Raising a lower bound a few operators at a time: one Be–H σ bond and two empty orbitals of beryllium dihydride with its Be–H3 bond stretched to 2.20 Å

Beryllium dihydride (BeH₂, SMILES [BeH2]), with its Be–H3 bond stretched from 1.28 to 2.20 Å. It lies along z. We keep 2 electrons in 4 atom-centred combinations of RHF/cc-pVDZ orbitals, and freeze the other 4. They are 1 = sp(Be→H3), 2 = s(H3), 3 = px(Be), 4 = py(Be).

Let a_p and b_p remove an up and a down electron from orbital p, and E_pq = a_p†a_q + b_p†b_q. Then H = Σ h_pq E_pq + ½ Σ (pq|rs) (E_pq E_rs − δ_qr E_ps) is defined by these rounded integrals, with h_pq = h_qp and (pq|rs) = (qp|rs) = (rs|pq). Any others are set to zero. That can drop small repulsion integrals, apart from their mean field, which we add to h. With that and the rounding, this H is only a model of the active space. Energies are in millihartree.
h11 = −569, h22 = −749, h33 = −410, h44 = −410, h12 = −126
(11|11) = 444, (11|22) = 306, (11|33) = 342, (11|44) = 342, (22|22) = 683, (22|33) = 213, (22|44) = 213, (33|33) = 365, (33|44) = 327, (44|44) = 365
(12|12) = 7, (13|13) = 45, (14|14) = 45, (34|34) = 19
(11|12) = −7, (22|12) = −13, (33|12) = −11, (44|12) = −11
(13|23) = −2, (14|24) = −2

E₀ is the lowest energy of this finite-basis H for N↑ = 1 up and N↓ = 1 down electrons. Write u_p = a_p†a_p and d_p = b_p†b_p for the occupations. ⟨H⟩ is linear in the moments, the expectation values of normal-ordered products, which make up the reduced density matrices (RDMs). As H is real, we can take the state to be real, so that a product and its adjoint have the same moment. We also average every state over exchanging up and down, so that ⟨d1⟩ = ⟨u1⟩ and so on. Minimizing ⟨H⟩ over all values of the moments that meet a chosen set of necessary conditions is a semidefinite program, and gives a lower bound (the variational 2-RDM method, or bootstrap).

The N-representability conditions that we impose are:
- Sum rules: ⟨(N↑ − 1)X⟩ = ⟨(N↓ − 1)X⟩ = 0, where X is 1, a_p†a_q or b_p†b_q.
- Box bounds: a product of occupations has a moment between 0 and 1, and any other moment is within ±0.5.
- ⟨A†A⟩ ≥ 0 for each single operator A that is a product of one or two creators or annihilators.
- The square O†O has ⟨O†O⟩ ≥ 0 for every real combination O of the operators in a chosen basis, so that their moment matrix ⟨A†B⟩ is positive semidefinite. It has a block for each way of changing N↑ and N↓, up to exchanging them: a†a (with b†b and 1), a†b, aa, ba, a†a†, a†b†, a and a†. Complete blocks give the P (pair), Q (hole pair) and G (particle–hole) conditions. With only two electrons, P alone would already be exact.

This H is small enough to diagonalize, so we do that first. To make a trial state, we take the main kets of the exact lowest state, and optimize and round their amplitudes. This trial state, which we don't normalize, gives an upper bound. In its kets, pq creates the singlet pair a_p†b_q† + a_q†b_p†, and pp creates a_p†b_p†.
ψ = 20|12⟩ + 15|22⟩ + 11|11⟩
Its energy is U ≈ −1180.523, and its correlation energy, counted from the determinant of its most occupied natural orbitals, is 28. The orbitals hold 0.91, 1.09, 0.00 and 0.00 electrons. By the gap we mean U minus the lower bound, and by a gain or loss a rise or fall of the lower bound. We also solve with complete blocks beforehand, and use that bound and E₀ to judge our progress and decide when to stop.

We start with an empty basis. The bound is then −1546.

At each step we look for single operators or small groups that would rule out the current minimizer, and shortlist them, mainly by cheap estimates that use ψ. We try each candidate by solving again, and keep the one that raises the bound most per operator. Those that we show or work through are picked afterwards: the winner, and a sample that favours large gains and violations. Choices are made before rounding, and ties or very near ties are broken arbitrarily. Gains, losses and computed bounds follow from the rounded gaps, so a very small gain or loss shows as zero. Moments, matrix entries, weights and other diagnostics are each rounded from unrounded values, so they can disagree in the last digits, or show as zero when small. Numbers are computed in floating point unless they are called proved. Proved bounds are rounded outwards, and the windows between them come from the printed numbers, as do percentages. By the minimizer we mean the optimal moments, taken near their analytic centre if they aren't unique.

The dual solution is a certificate: it writes ⟨H⟩ as the bound plus nonnegative terms, such as weighted squares. A term's slack is its value in ψ, so the slacks add up to the gap and show where the bound, or ψ, falls short. In a tight certificate, an operator's square can therefore have a large weight only if the operator nearly annihilates ψ. A certificate's split into squares isn't unique, so squares that we quote in different places can come from different splits. In tables, O combines the new operators, and perhaps some already in the basis, so that its square has a negative average at the minimizer.

Step 1. The gap is 365. We try 22 candidates, and show 6.
Terms with most slack, taking at most one from each block: 90(0.5 + ⟨a1†b3†b1a3⟩) has 45; 90(0.5 + ⟨a1†b1†b3a3⟩) has 45.
The off-diagonal moments that lower the minimizer's energy most, relative to ψ, are ⟨a1†b3†b1a3⟩ = −0.5 (0.00 in ψ; coefficient 90 in ⟨H⟩, counting every term with this moment), ⟨a1†b1†b3a3⟩ = −0.5 (0.00 in ψ; coefficient 90 in ⟨H⟩), ⟨a1†b4†b1a4⟩ = −0.5 (0.00 in ψ; coefficient 90 in ⟨H⟩) and ⟨a1†b1†b4a4⟩ = −0.5 (0.00 in ψ; coefficient 90 in ⟨H⟩).
add | O | ⟨O†O⟩ | in ψ | gain
a1†a3, b1†b3 | a1†a3 + b1†b3 | −1.0 | 0 | 45
a1†b1, a1†b2, a4†b4 | a1†b2 − 0.8 a1†b1 + 0.8 a4†b4 | −2.7 | <0.01 | 56
a1†b1, a4†b4 | a4†b4 − 0.6 a1†b1 | −0.42 | 0.13 | 38
a1†b4, a4†b1 | a1†b4 − 0.6 a4†b1 | −0.42 | 0.16 | 38
b1a1, b3a3, b4a4 | b1a1 + b3a3 + b4a4 | −3.0 | 0.11 | 108
a1†b1†, a1†b2†, a2†b1† | a1†b1† + 0.7 a1†b2† + 0.7 a2†b1† | −2.8 | 0.15 | 16
We keep b1a1, b3a3 and b4a4. The new certificate has b1a1 in the square of b1a1 + 0.45 b3a3 + 0.45 b4a4, with weight 100, and its cross terms with b1a1 supply all of the coefficient 90 of ⟨a1†b1†b3a3⟩ in ⟨H⟩.

Step 2. The gap is 256.5. We try 22 candidates, and show 9.
Terms with most slack: 90(0.5 + ⟨a1†b3†b1a3⟩) has 45; 90(0.5 + ⟨a1†b4†b1a4⟩) has 45; 548(0.5 − ⟨a1†a2⟩) has 25.
(a) The minimizer has ⟨a1†b3†b1a3⟩ = −0.5 (0.00 in ψ; coefficient 90 in ⟨H⟩), ⟨u3⟩ = 0 and ⟨u1u3⟩ = 0. For O = a1†a3 + b1†b3,
⟨O†O⟩ = 2[⟨u3⟩ − ⟨u1u3⟩] + 2⟨a1†b3†b1a3⟩ = 0.00 − 1.00 = −1.00, against 0 in ψ.
Adding a1†a3 and b1†b3 would constrain ⟨a1†b3†b1a3⟩, whose box-bound term has slack 45. They gain 45.0.
(b) The minimizer has ⟨a1†b4†b1a4⟩ = −0.5 (0.00 in ψ; coefficient 90 in ⟨H⟩), ⟨u1⟩ = 0.5, ⟨u4⟩ = 0, ⟨u1d1⟩ = 0 and ⟨u4d4⟩ = 0. For O = a4†b4 − 0.6 a1†b1,
⟨O†O⟩ = [⟨u4⟩ − ⟨u4d4⟩] + 0.36[⟨u1⟩ − ⟨u1d1⟩] + 1.2⟨a1†b4†b1a4⟩ = 0.00 + 0.18 − 0.60 = −0.42, against 0.13 in ψ.
Adding a1†b1 and a4†b4 would constrain ⟨a1†b4†b1a4⟩, whose box-bound term has slack 45. They gain 38.1.
(c) The minimizer has ⟨a3†b4†b3a4⟩ = −0.5 (0.00 in ψ; coefficient 38 in ⟨H⟩) and ⟨u3u4⟩ = 0. For O = a3†a4 + b3†b4,
⟨O†O⟩ = 2[⟨u4⟩ − ⟨u3u4⟩] + 2⟨a3†b4†b3a4⟩ = 0.00 − 1.00 = −1.00, against 0 in ψ.
Adding a3†a4 and b3†b4 would constrain ⟨a3†b4†b3a4⟩, whose box-bound term has slack 19. They gain 19.0.
Gains from other candidates: a1†a4 and b1†b4 → 45.0; a4†a3 and b4†b3 → 19.0; a1†b1, a1†b2 and a4†b4 → 56.1; b2a1 → 15.9; b1a2 → 15.9; b2a2 → 7.0.
We keep a1†a3 and b1†b3. Since a1†a3 takes an electron from the nearly empty px(Be), it nearly annihilates ψ, and its square averages to about 0 there. The new certificate has a1†a3 in the square of a1†a3 + 0.97 b1†b3, with weight 47, and its cross terms with a1†a3 supply all of the coefficient 90 of ⟨a1†b3†b1a3⟩ in ⟨H⟩.

Step 3. The gap is 211.5. We try 22 candidates, and show 11.
Slack in each block or other part of the certificate, leaving out any that rounds to zero: box bounds 166, single operators 35, ba 11.
Off the diagonal, the energy is lowered most by ⟨a1†b4†b1a4⟩ = −0.5 (0.00 in ψ; coefficient 90 in ⟨H⟩), ⟨a1†a2⟩ = 0.5 (0.45 in ψ; coefficient −504 in ⟨H⟩), ⟨a3†b4†b3a4⟩ = −0.5 (0.00 in ψ; coefficient 38 in ⟨H⟩) and ⟨d2a1†a2⟩ = 0.5 (0.26 in ψ; coefficient −52 in ⟨H⟩).
The minimizer has ⟨a1†b2†b3a3⟩ = 0.5 (0.00 in ψ; coefficient −8 in ⟨H⟩), ⟨u2⟩ = 0.5, ⟨u3⟩ = 0, ⟨u1u3⟩ = 0 and ⟨u2u3⟩ = 0. For O = b1†b3 − 0.6 a3†a2,
⟨O†O⟩ = [⟨u3⟩ − ⟨u1u3⟩] + 0.36[⟨u2⟩ − ⟨u2u3⟩] − 1.2⟨a1†b2†b3a3⟩ = 0.00 + 0.18 − 0.60 = −0.42, against 0.20 in ψ.
Adding a3†a2 would constrain ⟨a1†b2†b3a3⟩, whose box-bound term has slack 4. It gains 4.0.
Other candidates:
add | O | ⟨O†O⟩ | in ψ | gain
a1†a2, b2†b1, d2 | a1†a2 + b2†b1 − d2 | −1.5 | 0.40 | 10.9
b2†b3 | a1†a3 − b2†b3 | −1.0 | 0 | 4.0
a1†b1, a1†b2, a4†b4 | a1†b2 − 0.8 a1†b1 + 0.8 a4†b4 | −2.7 | <0.01 | 56.1
a1†b1, a4†b4 | a4†b4 − 0.6 a1†b1 | −0.42 | 0.13 | 38.1
b2a1 | b1a1 + b2a1 − b3a3 | −1.5 | 0.84 | 15.9
b1a2 | b1a1 + b1a2 − b3a3 | −1.5 | 0.84 | 15.9
b2a2 | b1a1 + b2a2 | −1.0 | 0.59 | 7.0
a1†b1†, a1†b2† | a1†b1† + 0.8 a1†b2† | −1.3 | <0.01 | 14.5
a1†b1†, a1†b2†, a2†b1† | a1†b1† + 0.7 a1†b2† + 0.7 a2†b1† | −2.8 | 0.15 | 16.0
a1†b1†, a1†b2†, a2†b2† | a1†b1† + 0.7 a1†b2† + 0.5 a2†b2† | −1.7 | 0.04 | 21.5
We keep a1†b1 and a4†b4.

Step 4. The gap is 173.4. We try 22 candidates, and show 11.
The minimizer has ⟨d1a1†a2⟩ = −0.5 (0.19 in ψ; coefficient −28 in ⟨H⟩), ⟨a1†b2†b3a3⟩ = 0.5 (0.00 in ψ; coefficient −8 in ⟨H⟩), ⟨u1d1⟩ = 0, ⟨u1d2⟩ = 0.46, ⟨u3d3⟩ = 0 and ⟨a1†b1†b3a3⟩ = 0. For O = b1a1 + b1a2 − b3a3,
⟨O†O⟩ = ⟨u1d1⟩ + ⟨u1d2⟩ + ⟨u3d3⟩ + 2⟨d1a1†a2⟩ − 2⟨a1†b1†b3a3⟩ − 2⟨a1†b2†b3a3⟩ = 0.00 + 0.46 + 0.00 − 1.00 + 0.00 − 1.00 = −1.54, against 0.84 in ψ.
Adding b1a2 would constrain ⟨d1a1†a2⟩, ⟨a1†b2†b3a3⟩ and ⟨a1†b2†b4a4⟩, whose box-bound terms have slack 11 + 4 + 4 = 19. It gains 15.8.
Other candidates:
add | O | ⟨O†O⟩ | in ψ | gain
a2†a1, b2†b1, d2 | a2†a1 + b2†b1 − d2 | −1.6 | 0.72 | 15.4
a2†a3, a3†a2, b3†b1 | a2†a3 − b1†b3 + 0.6 a3†a2 − 0.6 b3†b1 | −2.2 | 0.36 | 7.9
b2†b3 | a1†a3 − b2†b3 | −1.0 | 0 | 4.0
a1†b2 | a1†b2 − 0.8 a1†b1 | −1.3 | <0.01 | 18.0
a2†b1 | a2†b1 + a4†b4 | −1.0 | 0.11 | 11.9
a3†b3 | a3†b3 − a4†b4 | −1.0 | 0 | 19.0
b2a1 | b1a1 + b2a1 − b3a3 | −1.5 | 0.84 | 15.8
b2a2 | b1a1 + b2a2 | −1.0 | 0.59 | 7.0
a1†b1†, a1†b2†, a2†b1† | a1†b1† + 0.7 a1†b2† + 0.7 a2†b1† | −2.7 | 0.15 | 15.8
a1†b1†, a2†b1† | a1†b1† + 0.8 a2†b1† | −1.2 | <0.01 | 12.3
We keep a3†b3, which flips the spin in px(Be).

Step 5. The gap is 154.4. We try 22 candidates, and show 7.
Off the diagonal, the energy is lowered most by ⟨a1†a2⟩ = 0.5 (0.45 in ψ; coefficient −504 in ⟨H⟩), ⟨a1†b4†b1a4⟩ = −0.14 (0.00 in ψ; coefficient 90 in ⟨H⟩), ⟨d2a1†a2⟩ = 0.5 (0.26 in ψ; coefficient −52 in ⟨H⟩) and ⟨a1†b2†b1a2⟩ = −0.5 (0.35 in ψ; coefficient 14 in ⟨H⟩).
The minimizer has ⟨a1†b3†b2a3⟩ = 0.5 (0.00 in ψ; coefficient −8 in ⟨H⟩), ⟨u3⟩ = 0, ⟨u1u3⟩ = 0 and ⟨u2u3⟩ = 0. For O = a1†a3 − b2†b3,
⟨O†O⟩ = [⟨u3⟩ − ⟨u1u3⟩] + [⟨u3⟩ − ⟨u2u3⟩] − 2⟨a1†b3†b2a3⟩ = 0.00 + 0.00 − 1.00 = −1.00, against 0 in ψ.
Adding b2†b3 would constrain ⟨a1†b3†b2a3⟩, whose box-bound term has slack 4. It gains 4.0.
Other candidates:
add | O | ⟨O†O⟩ | in ψ | gain
a2†a1, b2†b1, d2 | a2†a1 + b2†b1 − d2 | −1.6 | 0.72 | 15.4
a1†b2 | a1†b2 − 0.8 a1†b1 | −1.3 | <0.01 | 22.0
a2†b1 | a2†b1 + a3†b3 | −1.0 | 0.11 | 15.9
b2a2 | b1a1 + b2a2 | −1.0 | 0.59 | 7.0
a1†b1†, a1†b2†, a2†b2† | a1†b1† + 0.7 a1†b2† + 0.6 a2†b2† | −1.7 | 0.05 | 19.3
a1†b1†, a2†b1† | a1†b1† + 0.8 a2†b1† | −1.2 | <0.01 | 12.3
We keep a1†b2, which moves an electron from s(H3) to sp(Be→H3) and flips its spin. The operator a1†b2 − 1.1 a1†b1 takes an electron from the antibonding combination of s(H3) and sp(Be→H3), φ2 − 1.1φ1 (where φ_p is orbital p), which holds only 0.04 down electrons. So its square averages to only 0.043 in ψ, against 0.20 for a1†b2 alone. The new certificate has a1†b2 in the square of a1†b2 − 0.4 a1†b1 + 0.2 a3†b3 + 0.2 a4†b4, with weight 20, and its cross terms with a1†b2 supply all of the coefficient −8 of ⟨a1†b4†b2a4⟩ in ⟨H⟩.

Step 6. The gap is 132.4. We try 22 candidates, and show 9.
The minimizer has ⟨a1†b2†b1a2⟩ = −0.5 (0.35 in ψ; coefficient 14 in ⟨H⟩), ⟨u1⟩ = 0.45, ⟨u2⟩ = 0.5, ⟨u1u2⟩ = 0, ⟨a1†a2⟩ = 0.5 and ⟨d2a1†a2⟩ = 0.5. For O = a2†a1 + b2†b1 − d2,
⟨O†O⟩ = 2[⟨u1⟩ − ⟨u1u2⟩] + ⟨u2⟩ + 2⟨a1†b2†b1a2⟩ − 2⟨d2a1†a2⟩ − 2⟨a1†a2⟩ = 0.90 + 0.50 − 1.00 − 1.00 − 1.00 = −1.60, against 0.72 in ψ.
Adding a2†a1, b2†b1 and d2 would constrain ⟨a1†a2⟩, ⟨a1†b2†b1a2⟩ and ⟨d2a1†a2⟩, whose box-bound terms have slack 25 + 12 + 2 = 39. They gain 13.6, though none of them helps alone.
Other candidates:
add | O | ⟨O†O⟩ | in ψ | gain
a1†a4, b1†b4 | a1†a4 + b1†b4 | −0.20 | 0 | 7.7
a2†a1, u2, b2†b1 | a2†a1 − u2 + b2†b1 | −1.6 | 0.72 | 13.6
a2†a3, b3†b1 | a2†a3 − 0.6 b3†b1 | −0.44 | 0.16 | 3.8
a2†b1 | a1†b2 − a2†b1 | −0.95 | 0.59 | 110.0
a2†b2 | a1†b2 + 0.6 a2†b2 | −0.37 | 0.008 | 5.6
b2a1 | b2a1 − b3a3 − b4a4 | −1.6 | 0.35 | 103.7
b1a2 | b1a2 − b3a3 − b4a4 | −1.6 | 0.35 | 103.7
a1†b1†, a2†b2† | a2†b2† + 0.9 a1†b1† | −0.82 | 0.52 | 7.0
We keep a2†b1, which moves an electron from sp(Be→H3) to s(H3) and flips its spin. To see why a2†b1 and a1†b1 go together, note that a2†b1|11⟩ = −a1†b1|12⟩. These kets have amplitudes 11 and 20 in ψ, so they cancel in a2†b1 + 0.55 a1†b1. Its square averages to 0 in ψ, against 0.11 for a2†b1 alone. The new certificate has a2†b1 in the square of a2†b1 + 0.55 a1†b1 − 0.07 a3†b3 − 0.014 a1†b2 + …, with weight 485, and its cross terms with a2†b1 supply all of the coefficient 14 of ⟨a1†b1†b2a2⟩ in ⟨H⟩.

Step 7. The gap is 22.43. We try 22 candidates, and show 10.
Off the diagonal, the energy is lowered most by ⟨d2a1†a2⟩ = 0.5 (0.26 in ψ; coefficient −52 in ⟨H⟩), ⟨a1†b2†b1a2⟩ = −0.5 (0.35 in ψ; coefficient 14 in ⟨H⟩), ⟨a1†b2†b3a3⟩ = 0.5 (0.00 in ψ; coefficient −8 in ⟨H⟩) and ⟨a1†b2†b4a4⟩ = 0.5 (0.00 in ψ; coefficient −8 in ⟨H⟩).
The minimizer has ⟨a1†b2†b3a3⟩ = 0.5 (0.00 in ψ; coefficient −8 in ⟨H⟩), ⟨u1⟩ = 0.46, ⟨u2⟩ = 0.54, ⟨u3⟩ = 0.00, ⟨u1u3⟩ = 0, ⟨u2u3⟩ = 0, ⟨a1†a2⟩ = 0.45, ⟨u3a1†a2⟩ = 0 and ⟨a2†b2†b3a3⟩ = 0. For O = b2†b3 − 0.8 a3†a1 + 0.4 a3†a2,
⟨O†O⟩ = [⟨u3⟩ − ⟨u2u3⟩] + 0.64[⟨u1⟩ − ⟨u1u3⟩] + 0.16[⟨u2⟩ − ⟨u2u3⟩] − 1.6⟨a1†b2†b3a3⟩ + 0.8⟨a2†b2†b3a3⟩ − 0.64[⟨a1†a2⟩ − ⟨u3a1†a2⟩] = 0.00 + 0.29 + 0.09 − 0.80 + 0.00 − 0.29 = −0.71, against 0.088 in ψ.
Adding a3†a1, a3†a2 and b2†b3 would constrain ⟨a1†b2†b3a3⟩, whose box-bound term has slack 4.0. They gain 4.01, and separately they gain 0.00, 3.87 and 0.00.
Other candidates:
add | O | ⟨O†O⟩ | in ψ | gain
a2†a1, u2, b2†b1 | a2†a1 + b2†b1 − 0.9 u2 | −1.4 | 0.76 | 7.68
a2†a3, b3†b1 | a2†a3 − 0.6 b3†b1 | −0.44 | 0.16 | 3.89
a3†a2 | b1†b3 − 0.6 a3†a2 | −0.40 | 0.20 | 3.87
b3†b2 | a1†a3 − 0.6 b3†b2 | −0.40 | 0.20 | 3.87
a2†b2 | a1†b2 + a2†b2 − 0.8 a1†b1 | −1.4 | 0.38 | 13.84
b2a1 | b3a3 − 0.7 b2a1 | −0.53 | 0.17 | 8.17
b2a1, b1a2 | b3a3 − 0.8 b2a1 − 0.8 b1a2 | −1.8 | 0.89 | 20.10
b1a2 | b3a3 − 0.7 b1a2 | −0.53 | 0.17 | 8.17
a1†b1†, a1†b2†, a2†b1† | a1†b2† + a2†b1† + 0.9 a1†b1† | −1.1 | 0.61 | 11.88
We keep a2†b2, which flips the spin in s(H3). The operator a2†b2 + 0.9 a1†b2 puts an electron into the bonding combination of s(H3) and sp(Be→H3), φ2 + 0.9φ1, which already holds 0.96 up electrons. So its square averages to only 0.037 in ψ, against 0.35 for a2†b2 alone. The new certificate has a2†b2 in the square of a1†b2 − 0.74 a2†b1 + 0.69 a2†b2 − 0.46 a1†b1, with weight 22, and its cross terms with a2†b2 supply all of the coefficient 14 of ⟨a1†b2†b1a2⟩ in ⟨H⟩.

Step 8. The gap is 8.59. We try 18 candidates, and show 8.
Slack by part: box bounds 8.0, ba 0.6.
Terms with most slack: 8.0(0.5 − ⟨a1†b2†b3a3⟩) has 4.0; 8.0(0.5 − ⟨a1†b2†b4a4⟩) has 4.0.
Off the diagonal, the energy is lowered most by ⟨a1†b2†b3a3⟩ = 0.5 (0.00 in ψ; coefficient −8 in ⟨H⟩), ⟨a1†b2†b4a4⟩ = 0.5 (0.00 in ψ; coefficient −8 in ⟨H⟩) and ⟨a1†b1†b3a3⟩ = −0.006 (0.000 in ψ; coefficient 90 in ⟨H⟩).
The minimizer has ⟨a1†b2†b4a4⟩ = 0.5 (0.00 in ψ; coefficient −8 in ⟨H⟩), ⟨u1⟩ = 0.45, ⟨u4⟩ = 0.00, ⟨u1d4⟩ = 0 and ⟨u2d4⟩ = 0. For O = a2†b4 + 0.6 a4†b1,
⟨O†O⟩ = [⟨u4⟩ − ⟨u2d4⟩] + 0.36[⟨u1⟩ − ⟨u1d4⟩] − 1.2⟨a1†b2†b4a4⟩ = 0.00 + 0.16 − 0.60 = −0.44, against 0.16 in ψ.
Adding a2†b4 and a4†b1 would constrain ⟨a1†b2†b4a4⟩, whose box-bound term has slack 4.0. They gain 3.89, though neither helps alone.
Other candidates:
add | O | ⟨O†O⟩ | in ψ | gain
a2†a3, b3†b1 | a2†a3 − 0.6 b3†b1 | −0.44 | 0.16 | 3.88
a2†a3, b3†b1, b3†b2 | a2†a3 − 0.8 b3†b1 + 0.4 b3†b2 | −0.71 | 0.088 | 4.01
b3†b2 | a1†a3 − 0.6 b3†b2 | −0.40 | 0.20 | 3.87
a1†b3, a3†b1, a3†b2 | a1†b3 + 0.7 a3†b2 − 0.4 a3†b1 | −0.62 | 0.086 | 3.87
a1†b4, a4†b2 | a1†b4 + 0.6 a4†b2 | −0.40 | 0.20 | 3.87
b2a1 | b3a3 − 0.7 b2a1 | −0.53 | 0.17 | 8.17
b1a2 | b3a3 − 0.7 b1a2 | −0.53 | 0.17 | 8.17
We keep b2a1, which takes a pair from sp(Be→H3) and s(H3). Note that b1a1|11⟩ = b2a1|12⟩. These kets have amplitudes 11 and 20 in ψ, so they cancel in b1a1 − 0.55 b2a1. Its square averages to 0 in ψ, against 0.11 for b1a1 alone. The new certificate has b2a1 in the square of b1a1 − 0.54 b2a1 + 0.03 b3a3 + 0.03 b4a4, with weight 260, and its cross terms with b2a1 supply all of the coefficient −8 of ⟨a1†b2†b3a3⟩ in ⟨H⟩.

With 12 operators added, the bound is −1180.942 and the gap is 0.419. We stop here, because little is left to gain in this way.

Completing every block, which gives all of P, Q and G, would leave a gap of 0.419. Adding the T1 and T2 conditions as well, ⟨O†O + OO†⟩ ≥ 0 for every cubic O, would leave 0.419.

For a proof in whole numbers, we take the conditions that we chose, and leave out operators or split blocks wherever that loses little. We then search for whole numbers near their sum-of-squares certificate for 10⟨H⟩, by lattice reduction and simulated annealing. Each Gram matrix Z below is given by its lower triangle. It is positive semidefinite, since in Gaussian elimination every pivot is positive, and so Σ Z_AB ⟨A†B⟩ ≥ 0.

a1†b2: 3660
a1†b1: −2631 2487
a2†b1: −70 1047 1982
a3†b3: 362 −450 −322 565
a4†b4: 358 −450 −318 −190 562
a2†b2: 149 −70 −109 0 0 99
Pivots: 3660, 596, 313, 469, 289, 0.19

b3a3: 7189
b4a4: 190 7174
b1a1: 450 450 2888
b2a1: −40 −40 −1504 794
Pivots: 7189, 7169, 2833, 0.31

Sum rules: (N↑ − 1)(−11810 + 168 u1 − 360 a1†a2 − 1522 u2 − 540 u3 − 554 u4 + 4039 d1 − 440 b1†b2 + 6929 d2 − 2974 d3 − 2962 d4)
Subtract the averages of all these from 10⟨H⟩. For example, these coefficients of 10⟨H⟩ split as follows:
⟨a1†a2⟩: −5040 = −5480 (a†b) + 440 (sum rules)
⟨d1a1†a2⟩: −280 = 3168 (a†b) − 3008 (ba) − 440 (sum rules)
⟨u3a1†a2⟩: −360 = −360 (sum rules)
⟨u4a1†a2⟩: −360 = −360 (sum rules)
⟨a1†b2†b1a2⟩: 140 = 140 (a†b)
⟨a1†b1†b2a2⟩: 140 = 140 (a†b)
⟨d2a1†a2⟩: −520 = −80 (a†b) − 440 (sum rules)
⟨d3a1†a2⟩: −440 = −440 (sum rules)
The remainder is −11810 + 71⟨u3⟩ + 86⟨u4⟩ + 7334⟨u1u2⟩ + 6312⟨u1u3⟩ + 6326⟨u1u4⟩ + 5775⟨u1d3⟩ + 5763⟨u1d4⟩ + 6322⟨u2u3⟩ + 6336⟨u2u4⟩ + 305⟨u2d3⟩ + 293⟨u2d4⟩ + 7254⟨u3u4⟩ + 12476⟨u3d4⟩, which by the box bounds is at least −11810.
So E₀ ≥ −11810/10. The computed bound was −1180.942, so this shorter proof gives up 0.058.

With the trial state, we have proved −1181.000 ≤ E₀ ≤ −1180.522, a window of 0.478, or 1.7% of ψ's correlation energy. Our earlier diagonalization gave E₀ ≈ −1180.941, so the lower bound is off by 0.059 and the upper by 0.419.